Rydberg blockade on a 21-site fragment of the face-centred cubic lattice, at detuning Δ = 3

Among 21 atoms, the blockaded pairs are 1–3, 1–5, 1–7, 2–4, 2–6, 2–8, 3–5, 3–9, 3–11, 4–6, 4–10, 4–12, 5–7, 5–11, 5–13, 6–8, 6–12, 6–15, 7–16, 8–17, 9–11, 9–18, 10–12, 10–19, 11–13, 11–18, 12–15, 12–19, 14–16, 14–17, 14–20, 14–21, 16–20, 17–21, 18–20, 19–21. No such pair may be doubly excited. In units of half the Rabi frequency, H = −Σ σˣᵢ − Δk on the allowed configurations, where k counts excited atoms and Δ = 3. Bound the lowest energy E₀.

Bounds, including those on Hψ/ψ, ⟨k⟩ and the cliques' levels, are rounded outwards (lower ones down, upper ones up). Widths come from the printed bounds.

Keeping the blockade only inside the cliques {1,3,5}, {2,4,6}, {7,16}, {8}, {9,11,18}, {10,12,19}, {13}, {14,17,21}, {15}, {20} enlarges the space, which can only lower the energy. Each clique is then a superatom whose drive grows as √size, with lowest level −(3 + √(9 + 4×3))/2 > −3.792, −(3 + √(9 + 4×2))/2 > −3.562 and −(3 + √(9 + 4×1))/2 > −3.303, so E₀ ≥ −5×3.792 − 3.562 − 4×3.303 = −35.734.

Off-diagonal elements are ≤ 0, so E₀ ≥ min Hψ/ψ for any ψ > 0 (Barta). The N(k) configurations with k excitations leave at most F(k) atoms free to be excited. Take ψ = 1.56ᵏ. Then Hψ/ψ (last column) is lowest for an excited set that leaves the most free:
k | N | such a set | its free atoms | F | −k/1.56 − 3k − 1.56F ≥
0 | 1 | {} | {1…21} | 21 | −32.76
1 | 21 | {13} | {1,2,3,4,6…10,12,14…21} | 18 | −31.73
2 | 174 | {1,13} | {2,4,6,8,9,10,12,14…21} | 15 | −30.69
3 | 728 | {1,9,13} | {2,4,6,8,10,12,14,15,16,17,19,20,21} | 13 | −31.21
4 | 1649 | {3,7,13,18} | {2,4,6,8,10,12,14,15,17,19,21} | 11 | −31.73
5 | 2045 | {3,7,13,14,18} | {2,4,6,8,10,12,15,19} | 8 | −30.69
6 | 1361 | {1,2,9,10,13,15} | {14,16,17,20,21} | 5 | −29.65
7 | 457 | {1,4,8,9,13,15,19} | {14,16,20} | 3 | −30.17
8 | 63 | {3,4,7,8,13,14,15,18} | {19} | 1 | −30.69
9 | 1 | {3,4,7,8,13,14,15,18,19} | {} | 0 | −32.77
So this ψ gives E₀ ≥ −32.77. From above, ψ = 16ᵏ weights the rows by N×256ᵏ, mostly k = 8 (19.6%) and k = 9 (79.8%). The unrounded weights give ⟨k⟩ ≥ 8.792, so E₀ ≤ −(3 + 2/16)⟨k⟩ ≤ −27.47.

Now let ψ be any function of k. Barta gives E₀ ≥ −30.68 if every ratio r(k) = ψ(k+1)/ψ(k) has F(k)r(k) ≤ 30.68 − 3k − k/r(k−1). Rounding each down:
  r(0) = 30.68/21 → 1.46
  r(1) = (30.68 − 3 − 1/1.46)/18 → 1.499
  r(2) = (30.68 − 6 − 2/1.499)/15 → 1.556
  r(3) = (30.68 − 9 − 3/1.556)/13 → 1.519
  r(4) = (30.68 − 12 − 4/1.519)/11 → 1.458
  r(5) = (30.68 − 15 − 5/1.458)/8 → 1.531
  r(6) = (30.68 − 18 − 6/1.531)/5 → 1.752
  r(7) = (30.68 − 21 − 7/1.752)/3 → 1.894
  r(8) = (30.68 − 24 − 8/1.894)/1 → 2.456
and finally 30.68 − 27 − 9/2.456 ≈ 0.016 ≥ 0. This is a tridiagonal eigenproblem with squared off-diagonals (k+1)F(k) = 21, 36, 45, 52, 55, 48, 35, 24, 9. Rayleigh's upper bound replaces F(k) by its mean (k+1)N(k+1)/N(k), giving 21, 2²×174/21 ≈ 33.1, 3²×728/174 ≈ 37.7, 4²×1649/728 ≈ 36.2, 5²×2045/1649 ≈ 31.0, 6²×1361/2045 ≈ 24.0, 7²×457/1361 ≈ 16.5, 8²×63/457 ≈ 8.82, 9²×1/63 ≈ 1.29.

Or each excited atom brings its own factor:
atoms | neighbours | factor | true occupation ≈
13, 15 | 13: {5,11} | 2.88 | 0.92
1, 2, 9, 10 | 1: {3,5,7} | 1.13 | 0.001
7, 8, 18, 19 | 7: {1,5,16} | 2.32 | 0.91
16, 17, 20, 21 | 16: {7,14,20} | 0.81 | 0.001
3, 4 | 3: {1,5,9,11} | 2.32 | 0.91
14 | 14: {16,17,20,21} | 2.32 | 0.91
5, 6, 11, 12 | 5: {1,3,7,11,13} | 0.24 | <0.0001
Of the 6500 configurations, none is worse than the first of these three:
  none excited, all free: −4×1.13 − 7×2.32 − 4×0.24 − 2×2.88 − 4×0.81 ≥ −30.720
  {3,4,7,8,13,14,15,18,19} excited, none free: −27 − 7/2.32 − 2/2.88 ≥ −30.712
  {13} excited, {1,2,3,4,6…10,12,14…21} free: −3 − 1/2.88 − 4×1.13 − 7×2.32 − 2×0.24 − 2.88 − 4×0.81 ≥ −30.708
So E₀ ≥ −30.720, against −32.77 with one factor.

Barta's and Rayleigh's bounds, each optimized separately, with parameters counted after symmetry and widths relative to the 2.7426 that driving provably gains below −27:
  ψ(k), from the two tridiagonal eigenvalues (9 parameters): [−30.6755, −27.7260], 108%
  a factor per excited atom (7 parameters): [−30.7092, −29.7418], 35%
  × a function of k (15 parameters): [−30.0899, −29.7420], 13%
  × a factor per free atom (21 parameters, 0.2 s): [−29.7671, −29.7426], 0.89%
  × second-neighbour pair factors (28 parameters, 0.3 s): [−29.7587, −29.7426], 0.59%
  eigenvector (all 6500 configurations): [−29.7427, −29.7426]

Eigenvectors also give E₀ ≥ −27.7017 at Δ = 2.75 and −31.8102 at 3.25. By concavity in Δ, the ground state's ⟨k⟩ lies between 4(29.7426 − 27.7017) = 8.1636 and 4(31.8102 − 29.7426) = 8.2704. So a measurement finds the one maximum independent set with probability ≥ ⟨k⟩ − 8 ≥ 0.1636 (numerically 0.44).